Stark shift of 2-fluoro-5-methylthiophene at 60 kV/cm

Treat 2-fluoro-5-methylthiophene (SMILES Cc1ccc(F)s1) as a rigid rotor with principal axes a, b and c, ignoring nuclear spin. Its calculated dipole (B3LYP/def2-SVPD) is 1.91 D along the a axis and 0.79 D along the b axis. With no angular momentum about the field, a state is a function of the field's direction n = (x, y, z) in the frame (a, b, c). In GHz, with its rounded rotational constants, a coupling of 0.5034 per D·kV/cm and L = −i n×∇ on the unit sphere,

H = 4.99 L_x² + 1.74 L_y² + 1.3 L_z² − 57.7x − 23.9y.

Bound its lowest eigenvalue E, and how well 60 kV/cm orients the dipole. All claims are about this model, not about experiment.

Bounds, including derived ones and any figure marked "at least", are rounded outwards (lower ones down, upper ones up), and the field term's minimum is rounded down. Gaps and percentages come from the printed bounds.

The field term alone gives E ≥ −62.4540. To use the kinetic energy, take Barta's bound E ≥ min Hψ/ψ with ψ = exp(k·n). The linear part of this local energy is (3.04k_x − 57.7)x + (6.29k_y − 23.9)y, when k_z = 0, and the rest is −4.99(n×k)_x² − 1.74(n×k)_y² − 1.3(n×k)_z². Cancelling the linear part, with k ≈ (19, 3.8, 0), proves E ≥ −699, worse than before. The better choice k = (3.5, 1.2, 0) has

Hψ/ψ ≈ −47.06x − 16.352y − 1.872x² + 10.92xy − 15.925y² − 28.501z².

Add 28.51(x² + y² + z² − 1), which is zero, and complete the squares:

26.64(x + 0.205y − 0.8833)² + 11.47(y − 0.2924)² + 0.0094z² − 50.275.

Done in exact fractions, this gives E ≥ −50.28.

From above, k = (4.1, 1.4, 0) has |⟨n⟩| = coth 2|k| − 1/(2|k|) = 0.8845915, with |k| = 4.332436, and energy (0.8845915/4.332436)(1.52·4.1² + 3.145·1.4² − 57.7·4.1 − 23.9·1.4). Hence E ≤ −48.658.

For a convergent ladder, keep the spherical harmonics up to J, and within the rest replace the field term by its minimum, about −62.4540. That lowers H and leaves only shell J + 1 coupled; higher shells lie above 1.3(J + 2)(J + 3) − 62.4540. At J = 0 the coupled levels solve E = −57.7²/[3(−59.41 − E)] − 23.9²/[3(−56.16 − E)], the rest of shell 1 lies at −55.72, and the bound is the least of all these.

J | lower | Ritz (upper) | gap/|E| | time
0 | −77 | 0 | 158% | 4 ms
1 | −71 | −34 | 76% | 4 ms
2 | −63 | −44 | 39% | 4 ms
3 | −53.7 | −47.7 | 12% | 5 ms
4 | −49.15 | −48.55 | 1.2% | 6 ms
5 | −48.742 | −48.700 | 0.086% | 7 ms
6 | −48.7193 | −48.7168 | 0.0051% | 10 ms
7 | −48.71817 | −48.71805 | 0.00025% | 10 ms
8 | −48.718123 | −48.718119 | 8.2×10⁻⁶% | 20 ms

So the exponentials miss E by 3.2% from below and 0.12% from above, and the ladder passes them at J = 4 and J = 5. Second-order perturbation theory, −(57.7²/3.04 + 23.9²/6.29)/3 = −395, is too low by at least 340. Harmonic libration about the field, with quanta 12.74 and 16.64, gives half their sum less 62.4540, or −47.76, too high by at least 0.95. Taken alone, the dipole along a gives [−45.243, −45.242] and the dipole along b gives [−13.491, −13.490]; their sum is too low by at least 10.

E is concave in the field, and its slope against the relative field is −√(57.7² + 23.9²)⟨cos⟩, for the angle between dipole and field. At 59.4 and 60.6 kV/cm it is at least −48.16729 and −49.26934, against at most −48.71811 midway. So (−48.16729 + 48.71811)/0.01 ≤ √(57.7² + 23.9²)⟨cos⟩ ≤ (−48.71811 + 49.26934)/0.01, and for 2-fluoro-5-methylthiophene ⟨cos⟩ lies in [0.88196, 0.88262]. The last Ritz state has ⟨n⟩ = (0.837, 0.285, 0), uncertified, for a dipole along (0.924, 0.383, 0). The next eigenvalue of this H, 3.04 above E without a field, lies in [−33.55915, −33.55903] by the last row's matrices, which is 15.1589 to 15.1591 above it.

Gaps and ratios use the printed bounds unless stated. Intermediate decimals and uncertified values are each rounded from full precision. The comparisons with E use the table's best bounds, which are tighter than the worked exponentials'.